The low levels of an electron and 13 charges in a centred cuboctahedron

Nucleus 1 (charge 6) is at the origin; nuclei 2–13 (charge 0.25) are 3 from the origin along the permutations of (±1,±1,0). They are held fixed. An electron in ℝ³, at distances r₁, …, r₁₃ from them, has H = −½Δ − 6/r₁ − 0.25/r₂ − … − 0.25/r₁₃ in atomic units. Which levels lie below −2.42, and in what order?

Bounds are rounded outwards (lower ones down, upper ones up). Gaps come from the printed bounds.

The point group Oh makes the sites within {2–13} equivalent. Its 10 symmetry sectors are named here by a function that belongs to each, about the centroid, (s) being the invariant one; (x²−y²) is 2-fold, and (x,y,z), (xy) and (z(x²−y²)) are 3-fold. The second level of (s) is called 2(s). One s orbital on each of the 13 sites spans 2×(s), (x,y,z), (xy), (x²−y²) and (z(x²−y²)).

Charge 6 alone has shells at −18, −9/2 and −2, and the others add −1.00 at its site. First-order perturbation theory within each shell is uncertified, and its states, described in brackets, needn't resemble the true ones. Matched to each sector's levels by rank, it puts 1(s) (1s) near −19.00, 1(x,y,z) (2p) near −5.500, 2(s) (2s) near −5.500, 1(xy) (3d) near −3.000, 1(x²−y²) (3d) near −2.987, 2(x,y,z) (3p) near −2.986 and 3(s) (3s) near −2.980.

By Birman–Schwinger, the levels below −(2.2)²/2 are as many as the eigenvalues above 2.2 of Σ ZᵢPᵢₙ/n, where Zᵢ is site i's charge and Pᵢₙ projects on its shell n of Sturmians (hydrogen orbitals with exponent 2.2) in the inner product of −½Δ + 2.42. Past shell N, replacing 1/n by 0 can only lower that count, and by 1/(N+1) only raise it. The larger count is finite once 9/(N+1) < 2.2, from N = 4 on. Interval arithmetic gives these numbers of levels in each sector, and of states in all:
N | (s) | (x,y,z) | (xy) | (x²−y²) | others | states | time
2 | ≥2 | ≥1 | ≥0 | ≥0 | ≥0 | ≥5 | 20 ms
3 | ≥2 | ≥1 | ≥0 | ≥0 | ≥0 | ≥5 | 20 ms
4 | 3 | 2 | 0–1 | 0–1 | 0 | 9–14 | 60 ms
6 | 3 | 2 | 1 | 1 | 0 | 14 | 90 ms
So exactly 14 states, not counting spin, lie below −2.42.

Moving the exponent from 2.2 until a count changes encloses each level E.
level | N=4 (0.1 s) | N=8 (0.2 s) | N=15 (7.3 s) | functions | last gap/(−E)
1(s) | [−21.8, −17.9] | [−20.1, −18.0] | [−19.29, −18.60] | 426 | 4%
2(s) | [−6.50, −4.69] | [−5.84, −5.32] | [−5.62, −5.38] | 426 | 4%
3(s) | [−3.54, −2.43] | [−3.15, −2.91] | [−3.05, −2.93] | 426 | 4%
1(x,y,z) | [−6.49, −4.57] | [−5.69, −5.13] | [−5.526, −5.441] | 1088 | 2%
2(x,y,z) | [−3.51, −2.45] | [−3.12, −2.80] | [−3.012, −2.948] | 1088 | 2%
1(xy) | [−3.44, −2.33] | [−3.04, −2.88] | [−3.0034, −2.9936] | 1016 | 0.3%
1(x²−y²) | [−3.44, −2.33] | [−3.03, −2.87] | [−2.9909, −2.9808] | 746 | 0.3%
Of 17 pairs of levels in different sectors, these columns order 10, 10 and 11. N = 15 proves 1(s) < (2(s), 1(x,y,z), overlapping) < (3(s), 2(x,y,z), 1(xy), 1(x²−y²), not fully ordered).

The counts are also what Lehmann's method needs. If (H−λ)(H+2.42) is negative on the span of m independent trial functions of a sector, the top m of its counted levels lie above λ. With Ritz's upper bounds, even-tempered s, p, d and f Gaussians of that symmetry give
1(s) in [−19.00054, −18.99996], 2(s) in [−5.50049, −5.49996] and 3(s) in [−2.9862, −2.9847] (109 functions, 67 s);
1(x,y,z) in [−5.50026, −5.49996] and 2(x,y,z) in [−2.99054, −2.98973] (158 functions, 458 s);
1(xy) in [−3.00171, −3.00122] (129 functions, 484 s);
1(x²−y²) in [−2.98939, −2.98865] (116 functions, 359 s).
Taking the better of each pair of bounds, 1(s) < (2(s), 1(x,y,z), overlapping) < 1(xy) < 2(x,y,z) < 1(x²−y²) < 3(s).

The first-order estimate wrongly puts 1(x²−y²) below 2(x,y,z).

With all lengths times 0.5, N = 15 gives 1(s) in [−20.11, −19.84], 2(s) in [−6.53, −6.41], 1(x,y,z) in [−6.492, −6.477], 1(xy) in [−3.7866, −3.7853], 2(x,y,z) in [−3.57, −3.55], 1(x²−y²) in [−3.7310, −3.7297] and 3(s) in [−3.511, −3.419]. So on the way 2(x,y,z) crosses 1(x²−y²).